Partition function of an Ising spin glass on the cuboctahedron

Spins σ = ±1 on sites a to l have H = −ΣJσσ′ over 24 bonds.
J = 1: ad, bc, bf, bh, ci, cj, df, dg, el, fg, gl, hi, kl
J = −1: ab, ac, ae, de, ej, fh, gk, hk, ij, ik, jl
Bound ln Z at kT = 1.

Bounds are rounded outwards (lower ones down, upper ones up), and the gaps between them come from the printed numbers.

As a trial state, keep only the tree ac, ad, ae, bc, ci, df, ej, fg, hi, hk, jl. Correlations multiply along it, with t = tanh(1) = 0.7616, so the other bonds' J⟨σσ⟩ are: ab via c, t²; bf via cad, −t⁴; bh via ci, t³; cj via ae, −t³; de via a, t²; dg via f, t²; el via j, t²; fh via daci, t⁵; gk via fdacih, −t⁷; gl via fdaej, −t⁶; ij via cae, t⁴; ik via h, t²; kl via hicaej, −t⁷. Gibbs–Bogoliubov adds (5t² + t⁵ − t⁶ − 2t⁷)/T to 12 ln 2 + 11 ln cosh(1), so ln Z ≥ 15.753. Retuning the tree's correlations gives 16.324, with hi moving most, to 0.99.

If a random tree contains each bond with probability ρ, then H is the mean of tree models with couplings J/ρ, and convexity bounds ln Z from above. With the three trees
ac, ae, bc, bf, bh, ci, df, fg, gk, gl, ij
ab, ac, ad, cj, dg, el, fg, fh, gk, ik, kl
ab, ad, bc, bf, de, ej, gl, hi, hk, ij, jl
equally likely, ln Z ≤ 12 ln 2 + 6 ln cosh(3/2) + 5 ln cosh(3) ≤ 24.998. Over all 331,776 spanning trees, ρ is the effective resistance: 11/24 on every bond. That gives 24.833.

Any n sites can hold Σρ ≤ n − 1, and within that limit the best ρ evens out |J|/ρ. The densest part is the whole graph, with Σ|J| = 24 for eleven tree bonds. So ln Z ≤ 12 ln 2 + 11 ln cosh(24/11) ≤ 24.833, whatever the signs.

Splitting Z by the relative signs of some spins merges them into one, which feels the sum of their fields. Each line bounds one branch's ln Z with its own best ρ, after any constant ΣJσσ′/T among the merged spins.
a = f: field −c + 2d − e + g − h; 11 ln 2 + 9 ln cosh(20/9) + ln cosh(2) ≤ 22.8164
a = −f: field −2b − c − e − g + h; 11 ln 2 + 9 ln cosh(20/9) + ln cosh(2) ≤ 22.8164
a = f = j: field 2d − 2e + g − h − i − l; 10 ln 2 + 4 ln cosh(5/2) + 3 ln cosh(7/3) + 2 ln cosh(3/2) ≤ 20.8453
a = f = −j: field −2c + 2d + g − h + i + l; 10 ln 2 + 7 ln cosh(16/7) + 2 ln cosh(2) ≤ 20.8015
a = −f = j: field −2b − 2e − g + h − i − l; 10 ln 2 + 7 ln cosh(16/7) + 2 ln cosh(2) ≤ 20.8015
a = −f = −j: field −2b − 2c − g + h + i + l; 10 ln 2 + 4 ln cosh(5/2) + 3 ln cosh(7/3) + 2 ln cosh(3/2) ≤ 20.8453
a = f = j = k: field 2d − 2e − 2h − 2i; 9 ln 2 + 4 ln cosh(5/2) + 4 ln cosh(3/2) ≤ 16.915
a = f = j = −k: field 2d − 2e + 2g − 2l; 9 ln 2 + 4 ln cosh(3) + 3 ln cosh(4/3) ≤ 17.598
a = f = −j = k: field −2c + 2d − 2h + 2l; 9 ln 2 + 8 ln cosh(2) ≤ 16.839
a = f = −j = −k: field −2c + 2d + 2g + 2i; 9 ln 2 + 4 ln cosh(5/2) + 4 ln cosh(3/2) ≤ 16.915
a = −f = j = k: field −2b − 2e − 2g − 2i; 9 ln 2 + 8 ln cosh(2) ≤ 16.839
a = −f = j = −k: field −2b − 2e + 2h − 2l; 9 ln 2 + 4 ln cosh(5/2) + 4 ln cosh(3/2) ≤ 16.915
a = −f = −j = k: field −2b − 2c − 2g + 2l; 9 ln 2 + 4 ln cosh(5/2) + 4 ln cosh(3/2) ≤ 16.915
a = −f = −j = −k: field −2b − 2c + 2h + 2i; 9 ln 2 + 4 ln cosh(3) + 3 ln cosh(4/3) ≤ 17.598
The table sums Z over these branches and those of further splits, giving each its own retuned tree for the lower bound. The spins are picked greedily for the upper bound, in an untimed search. Gaps are relative to ln Z − 12 ln 2, which by enumeration is 8.852.
spins merged | ln Z ≥ | ln Z ≤ | gap | time
af | 16.543 | 23.510 | 79% | 0.1 s
afj | 16.867 | 22.210 | 60% | 0.2 s
afjk | 17.044 | 19.199 | 24% | 0.3 s
afjkb | 17.056 | 18.907 | 21% | 0.5 s
afjkbg | 17.127 | 18.488 | 15% | 0.9 s
afjkbge | 17.150 | 17.536 | 4.4% | 1 s
afjkbgei | 17.170 | 17.171 | 0.011% | 0.2 s

Of eight rings of 3 bonds, bfh, cij and gkl are frustrated; of six rings of 4 bonds, abfd, acje, delg, fgkh and ijlk are frustrated. Enumeration gives the levels −14 (×20), −10 (×196), −6 (×628), −2 (×1156), … and ln Z = 17.170. Bethe's choice ρ = 1 gives 18.729, which the bounds already show to be too high. At other temperatures, without branching, ln Z is bounded as follows.
T | tree ≥ | exact | reweighted ≤
4 | 8.75 | 9.07 | 9.88
2 | 10.45 | 11.12 | 13.87
1/2 | 30.08 | 31.00 | 48.70
1/4 | 58.07 | 59.00 | 96.70